A one-dimensional complex ABC with contact forces

The real line holds one particle A of mass 2 and charge −1, one particle B of mass 1 and charge −1 and one particle C of mass 2 and charge 4. H = Σpᵢ²/2mᵢ + Σgᵢⱼδ(xᵢ − xⱼ) over three pairs (ħ = 1), with the charges' products g(AB) = 1, g(AC) = −4 and g(BC) = −4. Is ABC stable, and where is the bottom E of its spectrum?

Decimal bounds, including those on the margin of stability, are rounded outwards (lower ones down, upper ones up). Percentages come from the printed bounds.

A pair of reduced mass μ has the cusp exp(−κ|x|), with κ = −μg: κ(AB) = −1 × 2/3 = −2/3, κ(AC) = 4 × 1 = 4 and κ(BC) = 4 × 2/3 = 8/3. So AC is bound at −½ × 4 × 4 = −8 and BC is bound at −½ × 8/3 × 4 = −16/3.

Hall–Post: the internal kinetic energy is the sum of the pairs' relative ones with weights (mᵢ + mⱼ)/5, and each weight divides that pair's energy. Dropping the AB repulsion leaves E ≥ −8/(4/5) − (16/3)/(3/5) = −170/9 ≥ −18.8889.

Barta: E is at least the least Hψ/ψ of any positive ψ. The product ψ of the three cusps cancels every δ, and decays in each gap at the rate a = Σκ of the pairs spanning it. With vᵢ = −∂ᵢ ln ψ/mᵢ, the three orderings up to reflection have
ordering | a | v | Hψ/ψ = −Σ½mv² | probability
ABC | 10/3, 20/3 | −5/3, −10/3, 10/3 | −25/9 − 50/9 − 100/9 = −175/9 | 1/6
ACB | 10/3, 2 | −5/3, 2/3, 2 | −25/9 − 4/9 − 2 = −47/9 | 5/9
BAC | 2, 20/3 | −2, −7/3, 10/3 | −2 − 49/9 − 100/9 = −167/9 | 5/18
The least value, in ABC, proves E ≥ −175/9 ≥ −19.4445. The probabilities go as 1/Πa, and averaging gives E ≤ −305/27 ≤ −11.2962.

The v need not be a gradient. Squaring ∂ᵢ + mᵢvᵢ proves E ≥ −max Σ½mv² whenever the separation speeds of two neighbours, before and after their exchange, add up to at least −2g: −2 for AB, 8 for AC and 8 for BC. The optimum rounds to this, with v reversed and negated in mirror images.
ordering | v | Σ½mv²
ABC | −1.18, −2.89, 2.63 | 12.48535
ACB | −2.51, 0.84, 3.32 | 12.5169
BAC | −1.63, −1.92, 2.73 | 12.46775
In ACB, for instance, AC has 3.35 + 4.65 = 8 with CAB and CB has 2.48 + 5.52 = 8 with ABC. Hence E ≥ −12.5169.

For an upper bound, let the rate in a gap depend freely on the two groups that it separates: a = 4 for A–BC, 2.5 for B–AC and 6.1 for C–AB.
ordering | probability | v | Σ½mv² | contacts Σga
ABC | 0.1984 | −2, −2.1, 3.05 | 15.51 | 4 − 24.4 = −20.4
ACB | 0.4841 | −2, 0.75, 2.5 | 7.688 | −16 − 10 = −26
BAC | 0.3175 | −2.5, −1.8, 3.05 | 15.67 | 2.5 − 24.4 = −21.9
The unrounded entries give E ≤ −11.8148, and sums of 3, 8 and 24 such functions give −11.9155, −12.0135 and −12.0322 (0.70 s).

Against E ≤ −12.0322, relative gaps are 57% for Hall–Post, 62% for Barta and 3.8% for the unrounded v, whose bound is −12.4914 (9 ms). Dropping the AB repulsion lowers that to −13.919. Uncertified, the optimum's multipliers (and the trial state) give probability 0.393 (0.454) to ACB, 0.359 (0.336) to BAC and 0.248 (0.210) to ABC, while ⟨δ⟩ is 1.17 (1.47) for AB, 3.93 (3.90) for AC and 2.61 (2.49) for BC.

Thresholds are −8 for B + AC, −16/3 for A + BC and 0 for C + AB. So ABC is stable, by at least 4.0322 and at most 4.4914, against B + AC.